Free energy of the three-level solid-on-solid model on the square lattice

The infinite square lattice has a site at each integer (x,y). Bonds join sites that differ by (1,0) or (0,1). Each site has a height h = 0 to 2, with steps gᵢⱼ = |hᵢ − hⱼ|, and eᵢ is 1 at either wall (h = 0 or 2) and 0 between them. The Boltzmann weight has a factor (1/2)^gᵢⱼ for each bond and 3^eᵢ for each site. Bound κ = lim Z^(1/N), where Z sums these weights on a rectangle of N sites with free boundaries. The free energy per site is −kT ln κ.

Bounds are rounded outwards (lower ones down, upper ones up), and the gaps between them come from the printed numbers.

Let λₙ and μₙ be the growth factors of Z per row on an open strip and on a cylinder, with rows of n sites. Building Z column by column instead uses a matrix S that is symmetric, because the weights are mirror symmetric. It is also positive semidefinite, by Schur's product theorem, since the matrix of weights along a bond of a row is. Rayleigh's principle for S, with half of a strip as trial vector, gives κ^(n−m) ≥ λₙ/λₘ for any m < n, and tr Sⁿ gives κⁿ ≤ μₙ (Calkin–Wilf).

Each growth factor is the top eigenvalue of a transfer matrix T. Rows equivalent under spatial symmetry or exchanging 0 with 2 form one class. Entry (i, j) sums the weights of all rows of class j that can follow one of class i.

Strip of 1, on 0, 1: 4T = [15 2; 12 4], so λ₁ = (19 + √217)/8 ≈ 4.2164.
Strip of 2, on 00, 01, 02, 11: 64T = [612 120 72 16; 360 168 90 32; 288 120 153 16; 288 192 72 64] maps (19, 14, 12, 13) to (14380, 10688, 9196, 9856), so 14380/19 ≤ 64λ₂ ≤ 9196/12. Numerically, λ₂ ≈ 11.852.
Cylinder of 2, joined both ways round, on 00, 01, 02, 11: 256T = [2448 240 72 64; 1440 336 90 128; 1152 240 153 64; 1152 384 72 256] maps (15, 10, 8, 9) to (40272, 26832, 21480, 24000), so 24000/9 ≤ 256μ₂ ≤ 21480/8. Numerically, μ₂ ≈ 10.486.
Cylinder of 3, on 000, 001, 002, 011, 012, 111: 1024T = [28080 3672 1620 720 432 128; 14688 3888 1782 1152 648 256; 8640 2376 2835 720 756 128; 8640 3456 1620 1728 864 512; 6912 2592 2268 1152 972 256; 6912 3456 1296 2304 864 1024] maps (43, 25, 16, 17, 14, 15) to (1345368, 789792, 501024, 532992, 435336, 470976), so 435336/14 ≤ 1024μ₃ ≤ 789792/25. Numerically, μ₃ ≈ 30.577.

Each eigenvalue lies between a Rayleigh quotient and the largest ratio (Tv)ᵢ/vᵢ of a positive vector (Collatz–Wielandt), and what follows uses those enclosures unrounded, or the exact values. The table takes the best m, and gives the least gap so far in ln κ over the estimated entropy, Δ ≈ 0.17 per site.
n | m | κ ≥ | κ ≤ | gap/Δ | time
2 | 1 | 2.8109 | 3.2382 | 83% | <0.01 s
3 | 2 | 2.9391 | 3.1271 | 36% | <0.01 s
4 | 3 | 3.0063 | 3.1023 | 18% | <0.01 s
5 | 4 | 3.0440 | 3.0950 | 9.8% | <0.01 s
6 | 5 | 3.0652 | 3.0924 | 5.2% | 0.01 s
7 | 6 | 3.0770 | 3.0915 | 2.8% | 0.04 s
8 | 7 | 3.0834 | 3.0911 | 1.5% | 0.1 s
9 | 8 | 3.0869 | 3.0910 | 0.78% | 0.4 s
10 | 9 | 3.0887 | 3.0909 | 0.42% | 1 s
11 | 10 | 3.0897 | 3.0909 | 0.23% | 4 s
12 | 11 | 3.09022 | 3.09080 | 0.11% | 14 s

The trial vector may also weight the states 0, 1, 2 along each side of the strip: (1, 2, 3) lifts √(λ₃/λ₁) from 2.8743 to 3.0882, and (1, 0, 2) lifts √(λ₅/λ₃) from 3.02514 to 3.09056.

Altogether 3.09056 ≤ κ ≤ 3.09080, so 1.128352 ≤ ln κ ≤ 1.128430. With all weights raised to the powers 1 ∓ 0.05, μ₁₂ gives κ ≤ 2.94909 and κ ≤ 3.24527. As ln κ is convex in that power, chords to κ ≥ 3.09056 bound its slope, the mean log weight per site: 0.937 ≤ ⟨ln w⟩ ≤ 0.977. So the entropy has 0.151 ≤ ln κ − ⟨ln w⟩ ≤ 0.192.